Testing a 2-RDM bound against second-order perturbation theory: 6 electrons in 5 orbitals of the formamidinium ion

The formamidinium ion (CH₅N₂⁺, SMILES NC=[NH2+], with its heavy atoms numbered from the left). Bond lengths in Å: N1–C 1.30; N1–H4, N1–H5 1.01. We keep 6 electrons in 5 localized RHF/6-31G orbitals, and freeze the other 18. Filled in the mean field: 1 = σ(N1–H4), 2 = σ(N1–H5), 3 = π(N1–C). Empty: 4 = σ*(N1–H4), 5 = σ*(N1–H5).

H = Σ h_pq E_pq + ½ Σ (pq|rs)(E_pq E_rs − δ_qr E_ps), where E_pq = a_p†a_q + b_p†b_q, and a and b annihilate up and down electrons. Our bounds are for this finite model, defined by these rounded integrals, with h_pq = h_qp, (pq|rs) = (qp|rs) = (rs|pq) and all others zero. Repulsion integrals under 2 were replaced by their mean field. All energies are in millihartree.
h11 = −3813, h22 = −3819, h33 = −3313, h44 = −2629, h55 = −2616, h12 = −196, h14 = −511, h15 = −23, h24 = −22, h25 = −507, h45 = 9
(11|11) = 771, (11|22) = 490, (11|33) = 523, (11|44) = 681, (11|55) = 445, (22|22) = 773, (22|33) = 526, (22|44) = 450, (22|55) = 680, (33|33) = 576, (33|44) = 467, (33|55) = 466, (44|44) = 674, (44|55) = 409, (55|55) = 673
(12|12) = 24, (13|13) = 43, (14|14) = 169, (15|15) = 21, (23|23) = 43, (24|24) = 21, (25|25) = 167, (34|34) = 19, (35|35) = 19, (45|45) = 17
(11|12) = 23, (11|14) = 60, (11|15) = −3, (11|24) = 28, (11|25) = 123, (11|45) = −6, (22|12) = 23, (22|14) = 125, (22|15) = 27, (22|24) = −4, (22|25) = 60, (22|45) = −7, (33|12) = 13, (33|14) = 122, (33|15) = −3, (33|24) = −3, (33|25) = 121, (33|45) = −17, (44|12) = 13, (44|14) = −2, (44|15) = −5, (44|24) = 23, (44|25) = 111, (44|45) = −8, (55|12) = 12, (55|14) = 110, (55|15) = 23, (55|24) = −6, (55|25) = −6, (55|45) = −8
(12|14) = 12, (12|15) = 18, (12|24) = 19, (12|25) = 12, (12|45) = 15, (13|23) = 21, (13|34) = 24, (13|35) = 10, (14|24) = −7, (14|25) = 56, (14|45) = −9, (15|24) = 14, (15|25) = −8, (15|45) = 16, (23|34) = 10, (23|35) = 24, (24|45) = 16, (25|45) = −10, (34|35) = 6

To see why a bound on the energy E of the lowest singlet is loose, we weaken the correlation. Let F = Σ ε_p n_p, where ε is the diagonal of the Fock matrix, and replace H by F + λ(H − F). Does the bound get the energy right to second order in λ, and which conditions make it do so? The variational 2-RDM (two-electron reduced density matrix) lower bound, or bootstrap, is a semidefinite program. Its unknowns are the one- and two-body moments (expectation values), and it minimizes ⟨H⟩ under conditions that the true state meets. The moments that it finds, the minimizer, need not be those of any state. They can be taken real, and averaged over spin rotations and the changes of orbitals' signs that leave H unchanged. We start with the sum rules ⟨N⟩ = 6, ⟨E_pq N⟩ = 6⟨E_pq⟩ and ⟨S²⟩ = 0, and with ⟨O†O⟩ ≥ 0 for every O that removes two electrons (the P condition), adds two (Q) or moves one (G). At each step we try further conditions, shortlist them by their results, and from that list keep the cheapest that gains at least two thirds as much as the best, as λ → 0 when we aim at weak coupling and otherwise at λ = 1.

For orbital 1, say, α1 = a1†a1, β1 = b1†b1, α1′ = 1 − α1, n1 = E11, m1 = 2 − n1, S1 is its spin, and z1, s1 and d1 project on zero, single and double occupation. A configuration lists the number of electrons in each orbital. The upper bound comes from a trial state, here the lowest singlet eigenvector, at −13867.754. Its main configurations, with their weights rounded down, are 22200 98.3%, 02220 0.72%, 20202 0.71%, 11211 0.16%. Numbers are computed in floating point unless they are called proved. Proved bounds are rounded outwards. Unproved energies and gains can be off by 1 in their last digit, as we round them so that they add up. Working uses the printed numbers, an expectation value given without working uses the unrounded moments, and a 0 may be a small number rounded.

The ε_p = h_pp + Σ_i [2(pp|ii) − (pi|pi)], summed over filled i, are −1083, −1081, −725, 358 and 359. The mean-field determinant has ⟨H⟩ = −13834.
Second-order perturbation theory lowers the energy by λ² times the sum over excitations of a squared matrix element divided by the rise in F. That is 169²/2882 ≈ 9.91 for 11→44, 167²/2880 ≈ 9.68 for 22→55, 4(56² − 56·14 + 14²)/2881 ≈ 3.54 for 12→45, 19²/2166 ≈ 0.17 for 33→44, 19²/2168 ≈ 0.17 for 33→55, 21²/2878 ≈ 0.15 for 22→44, 21²/2884 ≈ 0.15 for 11→55 and 0.12 for the rest, which add up to 23.89.

At λ = 1, ½ and ¼, the lowest singlet's energy less the determinant's, divided by λ², is −33.754, −27.884 and −25.716. The gaps that P, Q and G leave, divided by λ², are 0.907, 0.702 and 0.625. Their limit as λ → 0 comes from another semidefinite program, for the first- and second-order changes in the moments, and is 0.563. It isn't zero, so P, Q and G get even the second-order energy wrong.

Step 1. We aim at weak coupling, and look at λ = ¼, with the lowest eigenvector there as the trial state. We show a few of the moments, rounded, in units of 10⁻⁵. We mostly pick ones that differ a lot from the trial state's, or that a test below depends on.
moment | meaning | trial state | minimizer
d5 | σ*(N1–H5) doubly occupied | 26 | 27
m1n5 | holes in σ(N1–H4) times electrons in σ*(N1–H5) | 10 | 33
m2n4 | holes in σ(N1–H5) times electrons in σ*(N1–H4) | 10 | 33
n4n5 | electrons in σ*(N1–H4) times electrons in σ*(N1–H5) | 8 | 35
S1·S5 | spin correlation of σ(N1–H4) and σ*(N1–H5) | 2 | 5
E41² | a pair from σ(N1–H4) to σ*(N1–H4) | −3178 | −3270
E52² | a pair from σ(N1–H5) to σ*(N1–H5) | −3142 | −3236
Against the trial state, the minimizer changes the terms of H that move no electrons by +0.039. Among the others, it saves most on moving a pair from σ(N1–H5) to σ*(N1–H5) (−0.039), then a pair from σ(N1–H4) to σ*(N1–H4) (−0.039).
With K = n4 + n5 electrons excited, ⟨K(K − 1)⟩/⟨K⟩ would be 1 for double excitations alone. It is 1.00 in the trial state and 1.46 in the minimizer, whose excitations come in larger bunches.

To leading order, a double excitation's probability is the square of its amplitude, the moment that moves two electrons from given filled to given empty spin orbitals. So the sum of those squares, divided by half the number of excited electrons, should be at most 1 to that order. It is 0.999 in the trial state and 1.026 in the minimizer, which gets more amplitude than it pays for in excited electrons.

To find the numbered tests, we scan thousands of simple inequalities at the minimizer, and pick a few that it breaks, favouring short ones with a large estimated gain.

Erdahl's T1 condition is ⟨O†O + OO†⟩ ≥ 0 for any sum O of products of three annihilators. The three-body terms cancel.
(1) This tests the amplitude for moving two electrons from σ(N1–H4) and σ*(N1–H4) to σ(N1–H5) and σ*(N1–H5) with the T1 operators u = a1b1a4, v = a1a2b5 and w = b1a2a5, writing (u,v) for ⟨u†v + vu†⟩.
(u,u) = ⟨α1β1α4 + α1′β1′α4′⟩ = ⟨½ n4 + z1 − ½ m1n4⟩ = ½(62) + 27 − ½(115) = 0.5
(v,v) = ⟨α1α2β5 + α1′α2′β5′⟩ = ⟨½ n5 + ¼ m1m2 − ¼ m1n5 − ¼ m2n5 + ⅓ S1·S2 − ⅓ S1·S5 − ⅓ S2·S5⟩ = ½(61) + ¼(32) − ¼(33) − ¼(113) + ⅓(−5) − ⅓(5) − ⅓(−5) ≈ 0.3
(w,w) = ⟨β1α2α5 + β1′α2′α5′⟩ = ⟨½ n5 + ¼ m1m2 − ¼ m1n5 − ¼ m2n5 − ⅓ S1·S2 − ⅓ S1·S5 + ⅓ S2·S5⟩ = ½(61) + ¼(32) − ¼(33) − ¼(113) − ⅓(−5) − ⅓(5) + ⅓(−5) ≈ 0.3
(u,v) = ⟨−a2†b5†b1a4⟩ = ⟨−⅙ E21E54 − ⅓ E51E24⟩ = −⅙(−7) − ⅓(−7) = 3.5
(u,w) = ⟨−a2†a5†a4a1⟩ = ⟨−⅙ E21E54 + ⅙ E51E24⟩ = −⅙(−7) + ⅙(−7) = 0
(v,w) = ⟨−a1†b5†b1a5⟩ = ⟨⅔ S1·S5⟩ = ⅔(5) ≈ 3.3
For O = u − v + w, (O,O) = 0.5 + 0.3 + 0.3 − 2(3.5) + 2(0) − 2(3.3) = −12.5, which is impossible. The trial state gives 1.9.

(2) W = S2·S5 − S1·S5 vanishes unless σ*(N1–H5) has an unpaired electron. If only orbital 2 has one too, W ≥ −¾, and if only 1 has, W ≥ −¼. If both have, W is 0 in the quartet and ±½√3 in the doublets. So, rounding down, W ≥ −⅞ s5.
⟨⅞ s5 + S2·S5 − S1·S5⟩ = ⅞(7) + (−5) − 5 ≈ −3.9, which is impossible. The trial state gives 0.2.

T2 is like T1, but for products of a creator followed by two annihilators. T2′ extends T2 by letting each of its two squares add its own single annihilators, on any of the same orbitals, to O. Three sets in braces give the orbitals for each of O's three factors. Doublet or quartet limits O to that spin. We can ask that a few orbitals have a positive reduced density matrix, with only the electron numbers and spins that the other orbitals can complete. Its higher moments are new unknowns, shared with any other condition on those orbitals.
A condition's cost is its number of Lagrange multipliers: one for an equation or inequality, and r(r + 1)/2 for each spin block with r rows, which makes 1000 for P, Q and G.
Several candidates are chosen in advance, with each factor on all the filled or all the empty orbitals. They include two blocks of T2′ that we already expect, together, to get the second order right. To search for good orbitals for another condition, we estimate the gains of many choices at the λ that we look at, solve with up to three of the most promising, and list the best at that λ. Other candidates may just take the orbitals of a numbered test. In all we solve with 18 conditions, and list 13.
condition | cost | gap/λ² at 1 | at ½ | at ¼ | as λ → 0
(1) with any coefficients | 6 | 0.860 | 0.652 | 0.577 | 0.519
quartet T1 | 55 | 0.907 | 0.702 | 0.625 | 0.563
density matrix of {1,2,5} | 91 | 0.576 | 0.349 | 0.303 | 0.278
T2 on {4,5}†{1,2,3}{1,2,3} | 192 | 0.907 | 0.702 | 0.625 | 0.563
T2′ on {1,2,3}†{4,5}{4,5} | 259 | 0.491 | 0.195 | 0.088 | 0.000
T2 on {4,5}†{1,2,3}{4,5} | 378 | 0.320 | 0.075 | 0.042 | 0.030
T2′ on {4,5}†{1,2,3}{1,2,3} | 427 | 0.575 | 0.263 | 0.183 | 0.149
density matrix of {1,2,4,5} | 475 | 0.002 | 0.000 | 0.000 | 0.000
doublet T2 on {1,2,4,5}†{1,2}{4,5} | 528 | 0.268 | 0.095 | 0.063 | 0.047
T2 on {1,2,4,5}†{1,2}{4,5} | 664 | 0.180 | 0.028 | 0.017 | 0.013
T2′ on {1,2,4}†{1,4,5}{1,4,5} | 675 | 0.250 | 0.085 | 0.035 | 0.000
T2′ on {1,2,3}†{4,5}{4,5} plus T2′ on {4,5}†{1,2,3}{1,2,3} | 686 | 0.491 | 0.194 | 0.088 | 0.000
T2 on {1,2,3}†{1,2,3}{4,5} | 837 | 0.495 | 0.173 | 0.100 | 0.070
The cheapest that gets the second order right, to these digits, is T2′ on {1,2,3}†{4,5}{4,5}. We keep T2′ on {1,2,3}†{4,5}{4,5}.

Step 2. We aim at full strength, and look at λ = 1. The unit is now 10⁻⁴.
moment | meaning | trial state | minimizer
m2n4 | holes in σ(N1–H5) times electrons in σ*(N1–H4) | 24 | 47
m2n5 | holes in σ(N1–H5) times electrons in σ*(N1–H5) | 307 | 319
n4n5 | electrons in σ*(N1–H4) times electrons in σ*(N1–H5) | 19 | 48
E41E52 | electrons from σ(N1–H4) to σ*(N1–H4) and from σ(N1–H5) to σ*(N1–H5) | −731 | −769
E51E24 | electrons from σ(N1–H4) to σ*(N1–H5) and from σ*(N1–H4) to σ(N1–H5) | −1 | −11
Against the trial state, the minimizer changes the terms of H that move no electrons by +0.83. Among the others, it saves most on moving two electrons from σ(N1–H4) and σ(N1–H5) to σ*(N1–H4) and σ*(N1–H5) (−0.41), then an electron from σ(N1–H4) to σ*(N1–H4) (−0.15), then an electron from σ(N1–H5) to σ*(N1–H5) (−0.15).
⟨K(K − 1)⟩/⟨K⟩ is 1.20, against 1.01 in the trial state.

(3) This tests the amplitude for moving two electrons from σ(N1–H4) and σ*(N1–H4) to σ(N1–H5) and σ*(N1–H5) with the T2′ operators u = E42a4, v = E51a4 and w = m1a2.
(u,u) = ⟨n4 − d4 − 2 S2·S4⟩ = 174 − 80 − 2(4) = 86
(v,v) = ⟨n4 − ½ m1n4 + ½ m1n5 − ½ n4n5 − 2 S1·S5⟩ = 174 − ½(324) + ½(47) − ½(48) − 2(4) = 3.5
(w,w) = ⟨m1 + 2 z1⟩ = 171 + 2(77) = 325
(u,v) = ⟨E51E24⟩ = −11
(u,w) = ⟨−½ m1n4⟩ = −½(324) = −162
(v,w) = ⟨½ E51E24⟩ = ½(−11) = −5.5
For O = 2u + 2v + w, (O,O) = 4(86) + 4(3.5) + 325 + 8(−11) + 4(−162) + 4(−5.5) = −75, which is impossible. The trial state gives 56.

(4) This tests the amplitude for moving two electrons from σ(N1–H4) and σ*(N1–H4) to σ(N1–H5) and σ*(N1–H5) with the T1 operators u = a2b2a5, v = a1a2b4 and w = a3b3a5.
(u,u) = ⟨α2β2α5 + α2′β2′α5′⟩ = ⟨½ n5 + z2 − ½ m2n5⟩ = ½(172) + 76 − ½(319) = 2.5
(v,v) = ⟨α1α2β4 + α1′α2′β4′⟩ = ⟨½ n4 + ¼ m1m2 − ¼ m1n4 − ¼ m2n4 + ⅓ S1·S2 − ⅓ S1·S4 − ⅓ S2·S4⟩ = ½(174) + ¼(42) − ¼(324) − ¼(47) + ⅓(−7) − ⅓(−9) − ⅓(4) ≈ 4.1
(w,w) = ⟨α3β3α5 + α3′β3′α5′⟩ = ⟨½ n5 + z3 − ½ m3n5⟩ = ½(172) + 4 − ½(11) = 84.5
(u,v) = ⟨a5†b2†b4a1⟩ = ⟨⅙ E21E54 + ⅓ E51E24⟩ = ⅙(−14) + ⅓(−11) = −6
(u,w) = ⟨a3†b3†b2a2⟩ = ⟨½ E32²⟩ = ½(24) = 12
(v,w) = 0
For O = 7u + 5v − w, (O,O) = 49(2.5) + 25(4.1) + 84.5 + 70(−6) − 14(12) − 10(0) = −278.5, which is impossible. The trial state gives 56. Mixing in 278.5/334.5 ≈ 83% of the trial state would repair it, so alone it can close at most that much of the gap.

condition | cost | gap/λ² at 1 | at ½ | at ¼ | as λ → 0
(4) alone | 1 | 0.462 | 0.178 | 0.080 | 0.000
quartet T1 | 55 | 0.491 | 0.195 | 0.088 | 0.000
T1 on {1,2,3}{4,5}{4,5} | 84 | 0.442 | 0.148 | 0.062 | 0.000
(3) for every choice of orbitals | 120 | 0.472 | 0.180 | 0.081 | 0.000
T1 on {1,2,3}{1,2,3}{4,5} | 192 | 0.384 | 0.114 | 0.047 | 0.000
density matrices of {1,2,4}, {1,2,5}, {1,4,5} and {2,4,5} | 364 | 0.226 | 0.034 | 0.005 | 0.000
T2 on {1,2,3}†{1,2,3}{4,5} | 837 | 0.360 | 0.093 | 0.032 | 0.000
all of T1 | 875 | 0.078 | 0.016 | 0.006 | 0.000
We keep all of T1.

At λ = 1 the gap is now 0.078, and the error in the second-order energy has gone from 0.563 to 0.000. Leaving out each addition in turn would lose 0.013 and 0.413 at λ = 1. For comparison, P, Q and G would leave 0.091 with all of T1 at a cost of 875, or 0.001 with all of T2′ at a cost of 10455.

For the conditions that we kept, the Lagrange multipliers write H as a constant plus terms with nonnegative expectation values (a sum-of-squares certificate, too long to print). Rounding them and the trial state, checking in exact arithmetic and rounding the result outwards proves −13867.833 ≤ E ≤ −13867.754.
Evaluating the certificate in the trial state shows where the remaining gap is, rounded so as to add up: 0.004 in P, 0.011 in Q, 0.034 in G, 0.009 in T2′ on {1,2,3}†{4,5}{4,5} and 0.020 in all of T1.